Two electrons in a plane and a fixed charge of 1.5, odd under reflection: a lower bound from the local energy, built term by term

Electrons 1 and 2 move in the xy plane around a fixed nucleus of charge 1.5. Their distances from it are a and b, and from each other u, and ∇ acts on the coordinates of both. E is the lowest level with orbital angular momentum 0 whose spatial wave function is odd under y → −y. In atomic units
  H = −∇²/2 + V, with V = −3/(2a) − 3/(2b) + 1/u.
A large variational calculation gives E ≈ −0.638756 (computed), and the continuum for this symmetry starts at −0.5 (the symmetry rules out s orbitals). The task is to prove a lower bound without a basis set.

Use Hylleraas's coordinates s = a + b, t = a − b and u. Let p = ab, and let c = (a² + b² − u²)/(2ab) be the cosine of the angle at the nucleus. So V = 1/u − 3s/(2p), and the configurations are |t| ≤ u ≤ s. The Cartesian coordinates x₁, y₁, x₂, y₂ are measured from the nucleus. The lowest state is unique and has no nodes beyond those that its symmetry forces, so it is χ times a function of s, t and u that is even in t, where χ = x₁y₂ − y₁x₂. As ∇²χ = 0, ∇²(χf) = χΔf, where Δf = ∇²f + 2∇χ·∇f/χ. Then
  |∇s|² = 2, |∇t|² = 2, |∇u|² = 2, ∇s·∇t = 0, ∇s·∇u = s(1 − c)/u, ∇t·∇u = t(1 + c)/u, Δs = 3s/p, Δt = −3t/p, Δu = 6/u.

The local energy of φ = χ exp(−S) is
  W = Hφ/φ = V + ΔS/2 − |∇S|²/2.
For any state ψ of this form, integration by parts gives ⟨ψ|H − W|ψ⟩ = ∫|∇ψ − ψ∇φ/φ|²/2 ≥ 0, so E ≥ inf W (Barta's inequality). Here S must be finite inside the region. It may have cusps, but no kink across a surface, which would add a delta function to W. W is concave in the coefficients of S, so optimizing them is a convex problem with one constraint for each configuration, and only a few constraints are active. Adding a multiple of f to S changes W at the rate Δf/2 − ∇S·∇f. It can raise the best bound by at most its coefficient times the sum of these rates, weighted by the active constraints' Lagrange multipliers. Limits are for ε → 0⁺. Where W diverges, the constraint is that its leading coefficient is not negative, and the rates are those of that coefficient. The rates use the printed coefficients. Multipliers and optimized values are only computed. The multipliers add up to 1, apart from those where W diverges, and negligible ones are left out. “Proved” means that W ≥ the bound, with its denominators cleared, was verified rigorously for all configurations by Bernstein subdivision. Proved bounds are rounded down, and the gaps and their percentages come from the bounds and E as printed.

Start with S = αs + βu, for which
  W = (3β + 1)/u − α² − β² − αβs(1 − c)/u + 3(α − 1)s/(2p).
With β = 0 and α = 1, E ≥ −1 is proved, which leaves a gap of 0.36 to the computed E.
At the optimum, the active constraints are:
  (1) s = 2/ε, t = 1/ε, u = 1/ε (both far away, in line on the same side of the nucleus): W → −α² − β², multiplier 1
  (2) s = 5 + ε, t = 5, u = 5 (electron 2 at the nucleus, in line on the same side of the nucleus): εW → 3α − 3, multiplier 0.67

Each new term comes from a scan of simple ones, with constants sized from the variational wave function. Every candidate in turn is added, with all the coefficients roughly optimized, and one is picked by how much of the gap it closes, with a penalty for a long Δf. The other candidates shown are sampled afterwards, favouring those that gain, but leaving out any that beat it or nearly tie. Pairs of the candidates shown are tried too, though some may be skipped. A pair is kept only if it looks clearly better than those tried that include the term picked and have no tiny coefficient. The search also tries dropping a term that it added earlier, or changing any constant in it. These tries are reported only when they are adopted.

Round 1. About 100 candidates are tried for a term γf, including these:
  f = t²u/s², Δf = 2t²(3 + 4c)/(s²u) + 4u/s² + 12t²u/s⁴ − 12t²u/(s²p).
  f = t²/s, Δf = 4/s + 4t²/s³ − 9t²/(sp).
  f = ln(10 + a) + ln(10 + b), Δf = 3/(a(10 + a)) − 1/(10 + a)² + 3/(b(10 + b)) − 1/(10 + b)².
  f = s², Δf = 4 + 6s²/p. It makes ε²W → −4γ² at s = 1/ε + 5, t = 0, u = 5, so γ = 0.
With all the coefficients optimized again:
  f | rates at (1), (2) | weighted sum | best γ | bound
  t²u/s² | 0.5, −12 | −7.5 | −0.039 | −0.89
  t²/s | 0.5, −9 | −5.5 | −0.051 | −0.83
  ln(10 + a) + ln(10 + b) | 0, 0.3 | 0.20 | 11 | −0.73
Keep ln(10 + a) + ln(10 + b), so that S = αs + βu + γ(ln(10 + a) + ln(10 + b)).
With γ = 10, β = −0.05 and α = 0.09, E ≥ −0.737 is proved, which leaves a gap of 0.098.
At the optimum, the active constraints are:
  (1) s = 4.1, t = 0, u = 4.1 (in line on opposite sides of the nucleus): multiplier 0.51
  (2) s = 7, t = 5.2, u = 5.2 (in line on the same side of the nucleus): multiplier 0.49
Constraint (1) lies on s = u, t = 0, where
  W = (6α + 3β − 5)/u + 6γ/(u(10 + 0.5u)) − γ/(10 + 0.5u)² − (α + β + γ/(10 + 0.5u))².

Round 2. About 100 candidates are tried for a term δf, including these:
  f = t²/s.
  f = u²/s, Δf = 4(3 + c)/s + 4u²/s³ − 3u²/(sp).
  f = t²/(5 + u), Δf = 4/(5 + u) − 6t²/(p(5 + u)) − 2t²(5 + 2c)/(u(5 + u)²) + 4t²/(5 + u)³.
  f = u²/(10 + u), Δf = 16/(10 + u) − 14u/(10 + u)² + 4u²/(10 + u)³.
  f = t²/u, Δf = −2t²(3 + 2c)/u³ + 4/u − 6t²/(up).
  f = t²/(1 + u), Δf = 4/(1 + u) − 6t²/(p(1 + u)) − 2t²(5 + 2c)/(u(1 + u)²) + 4t²/(1 + u)³.
With all the coefficients optimized again:
  f | rates at (1), (2) | weighted sum | best δ | bound
  t²/s | 0.49, −1.2 | −0.34 | −0.050 | −0.723
  u²/s | −1.74, 1.78 | −0.015 | no gain (meaning under about 1% of what is left to gain)
  t²/(5 + u) | 0.22, −1.3 | −0.52 | −0.14 | −0.692
  u²/(10 + u) | −0.43, 0.61 | 0.080 | 0.27 | −0.718
  t²/u | 0.49, −3.0 | −1.2 | −0.070 | −0.682
  t²/(1 + u) | 0.39, −2.4 | −0.98 | −0.073 | −0.687
Keep t²/u, so that S = αs + βu + γ(ln(10 + a) + ln(10 + b)) + δt²/u.
With δ = −0.07, γ = 4, β = −0.11 and α = 0.546, E ≥ −0.683 is proved, which leaves a gap of 0.044.
At the optimum, the active constraints are:
  (1) s = 8.72, t = 5.56, u = 6.4 (56° apart as seen from the nucleus): multiplier 0.56
  (2) s = 2.75, t = 0, u = 2.69 (156° apart as seen from the nucleus): multiplier 0.44
Constraint (2) lies on t = 0, where
  W = −β²(s² − u²)/s² + 6(α − 1)/s + (3β + 2δ + 1)/u + 6γ/(s(10 + 0.5s)) − γ/(10 + 0.5s)² − (α + βu/s + γ/(10 + 0.5s))².

Round 3. About 100 candidates are tried for a term ηf, including these:
  f = t²/(5 + t²), Δf = 4/(5 + t²) − 6t²/(p(5 + t²)) − 20t²/(5 + t²)² + 6t⁴/(p(5 + t²)²) + 16t⁴/(5 + t²)³.
  f = u²/(5 + s), Δf = 16/(5 + s) − 4s(1 − c)/(5 + s)² − 3su²/(p(5 + s)²) + 4u²/(5 + s)³.
  f = 1/(30 + s + u), Δf = −6/(u(30 + s + u)²) − 3s/(p(30 + s + u)²) + 8/(30 + s + u)³ + 4s(1 − c)/(u(30 + s + u)³).
  f = t²/(2 + s)², Δf = 4/(2 + s)² − 6t²/(p(2 + s)²) − 6st²/(p(2 + s)³) + 12t²/(2 + s)⁴.
  f = ln(5 + u), Δf = 6/(u(5 + u)) − 2/(5 + u)².
  f = t², Δf = 4 − 6t²/p. It makes ε²W → −4η² at s = 2/ε, t = 1/ε, u = 1/ε, so η = 0.
  f = t²/(50 + u²), Δf = 4/(50 + u²) − 6t²/(p(50 + u²)) − 8t²(3 + c)/(50 + u²)² + 16t²u²/(50 + u²)³.
With all the coefficients optimized again:
  f | rates at (1), (2) | weighted sum | best η | bound
  t²/(5 + t²) | −0.032, 0.4 | 0.16 | 0.019 | −0.680
  u²/(5 + s) | 0.53, −0.25 | 0.19 | 0.092 | −0.666
  1/(30 + s + u) | 0.00014, 0.000034 | 0.000093 | 180 | −0.673
  t²/(2 + s)² | 0.026, 0.089 | 0.054 | 0.32 | −0.670
  ln(5 + u) | 0.020, −0.072 | −0.020 | −1.2 | −0.667
  t²/(50 + u²) | −0.048, 0.035 | −0.011 | −0.52 | −0.677
Keep u²/(5 + s), so that S = αs + βu + γ(ln(10 + a) + ln(10 + b)) + δt²/u + ηu²/(5 + s).
With η = 0.09, δ = −0.07, γ = 4.2, β = −0.193 and α = 0.54, E ≥ −0.668 is proved, which leaves a gap of 0.029.
At the optimum, the active constraints are:
  (1) s = 6.56, t = 3.4, u = 4.53 (64° apart as seen from the nucleus): multiplier 0.62
  (2) s = 2.8, t = 0, u = 2.8 (in line on opposite sides of the nucleus): multiplier 0.25
  (3) s = 2.87, t = 0, u = 2.23 (102° apart as seen from the nucleus): multiplier 0.07
  (4) s = 1/ε + 1.3, t = 1/ε, u = 1/ε + 1.3 (electron 1 far away, in line on opposite sides of the nucleus): multiplier 0.06
Constraint (4) lies on s = 1/ε + ℓ, t = 1/ε, u = 1/ε + ℓ for some ℓ, where
  W → 3(α − 2δ − η − 1)/ℓ + 3γ/(ℓ(10 + 0.5ℓ)) − γ/(2(10 + 0.5ℓ)²) − (α + β − δ + η + 0.5γ/(10 + 0.5ℓ))² − (2δ − 0.5γ/(10 + 0.5ℓ))².

Round 4. About 90 candidates are tried for a term ζf, including these:
  f = su²/(50 + s² + t²).
  f = ln(50 + u²), Δf = 16/(50 + u²) − 8u²/(50 + u²)².
  f = t²/(2 + s)².
  f = ln(5 + u).
With all the coefficients optimized again:
  f | rates at (1), (2), (3), (4) | weighted sum | best ζ | bound
  su²/(50 + s² + t²) | 0.22, 0.13, 0.24, −0.59 | 0.15 | 0.038 | −0.6645
  ln(50 + u²) | 0.049, −0.020, 0.049, 0 | 0.029 | 0.17 | −0.6645
  t²/(2 + s)² | 0.029, 0.087, 0.084, 0 | 0.046 | 0.23 | −0.6628
  ln(5 + u) | 0.019, −0.076, 0.013, 0 | −0.0063 | −0.30 | −0.6654
Keep t²/(2 + s)², so that S = αs + βu + γ(ln(10 + a) + ln(10 + b)) + δt²/u + ηu²/(5 + s) + ζt²/(2 + s)².
With ζ = 0.2, η = 0.08, δ = −0.083, γ = 4, β = −0.19 and α = 0.56, E ≥ −0.664 is proved, which leaves a gap of 0.025.
At the optimum, the active constraints are:
  (1) s = 5.87, t = 2.95, u = 4.34 (78° apart as seen from the nucleus): multiplier 0.65
  (2) s = 3.62, t = 0, u = 2.15 (73° apart as seen from the nucleus): multiplier 0.18
  (3) s = 6.6, t = 4.9, u = 6.6 (in line on opposite sides of the nucleus): multiplier 0.17
  (4) s = ε, t = 0, u = ε (both at the nucleus, in line on opposite sides of the nucleus): εW → 6α + 3β + 3γ/5 + 2δ − 5, multiplier 0.01

Round 5. About 90 candidates are tried for a term κf, including these:
  f = t²/(20 + s)², Δf = 4/(20 + s)² − 6t²/(p(20 + s)²) − 6st²/(p(20 + s)³) + 12t²/(20 + s)⁴.
  f = u²/(10 + u).
  f = u²/(100 + s²), Δf = 16/(100 + s²) − 8s²(1 − c)/(100 + s²)² − 4u²/(100 + s²)² − 6s²u²/(p(100 + s²)²) + 16s²u²/(100 + s²)³.
  f = st²/(50 + s² + t²), Δf = 4s/(50 + s² + t²) − 3st²/(p(50 + s² + t²)) − 32st²/(50 + s² + t²)² − 6s³t²/(p(50 + s² + t²)²) + 6st⁴/(p(50 + s² + t²)²) + 16s³t²/(50 + s² + t²)³ + 16st⁴/(50 + s² + t²)³.
  f = u²/(30 + s²), Δf = 16/(30 + s²) − 8s²(1 − c)/(30 + s²)² − 4u²/(30 + s²)² − 6s²u²/(p(30 + s²)²) + 16s²u²/(30 + s²)³.
With all the coefficients optimized again:
  f | rates at (1), (2), (3), (4) | weighted sum | best κ | bound
  t²/(20 + s)² | 0.00021, 0.0036, −0.015, 0 | −0.0018 | −3.5 | −0.6595
  u²/(10 + u) | 0.10, 0.32, −0.66, 0 | 0.010 | 0.082 | −0.6623
  u²/(100 + s²) | 0.0161, 0.0384, −0.116, 0 | −0.0023 | −0.15 | −0.6624
  st²/(50 + s² + t²) | −0.072, 0.11, −0.52, 0 | −0.12 | −0.096 | −0.6563
  u²/(30 + s²) | 0.037, 0.090, −0.26, 0 | −0.0040 | −0.091 | −0.6625
Keep st²/(50 + s² + t²), so that S = αs + βu + γ(ln(10 + a) + ln(10 + b)) + δt²/u + ηu²/(5 + s) + ζt²/(2 + s)² + κst²/(50 + s² + t²).
With κ = −0.1, ζ = 0.22, η = 0.1, δ = −0.065, γ = 4, β = −0.201 and α = 0.557, E ≥ −0.6569 is proved, which leaves a gap of 0.018.

So far, S = 0.557s − 0.201u + 4(ln(10 + a) + ln(10 + b)) − 0.065t²/u + 0.1u²/(5 + s) + 0.22t²/(2 + s)² − 0.1st²/(50 + s² + t²)
gives E ≥ −0.6569. The gap is 5.0% of the first one, and 13% of the binding energy. Optimized, all the terms give −0.6563, and leaving out one that was added earlier would give:
  without ln(10 + a) + ln(10 + b): −0.792
  without t²/u: −0.703
  without u²/(5 + s): −0.669
  without t²/(2 + s)²: −0.665

The search went further. Those steps are left out, as each gained little or was not proved, but they did lead to a better bound. The best one proved is E ≥ −0.6515, which leaves a gap of 0.013, and comes from
  S = 0.671s − 0.237u + 1.51(ln(5 + a) + ln(5 + b)) − 0.06t²/u + 0.07u²/(5 + s) + 0.18t²/(2 + s)² − 0.13st²/(50 + s² + t²) + 0.5 ln(50 + u²) + 0.02t²/(2 + s).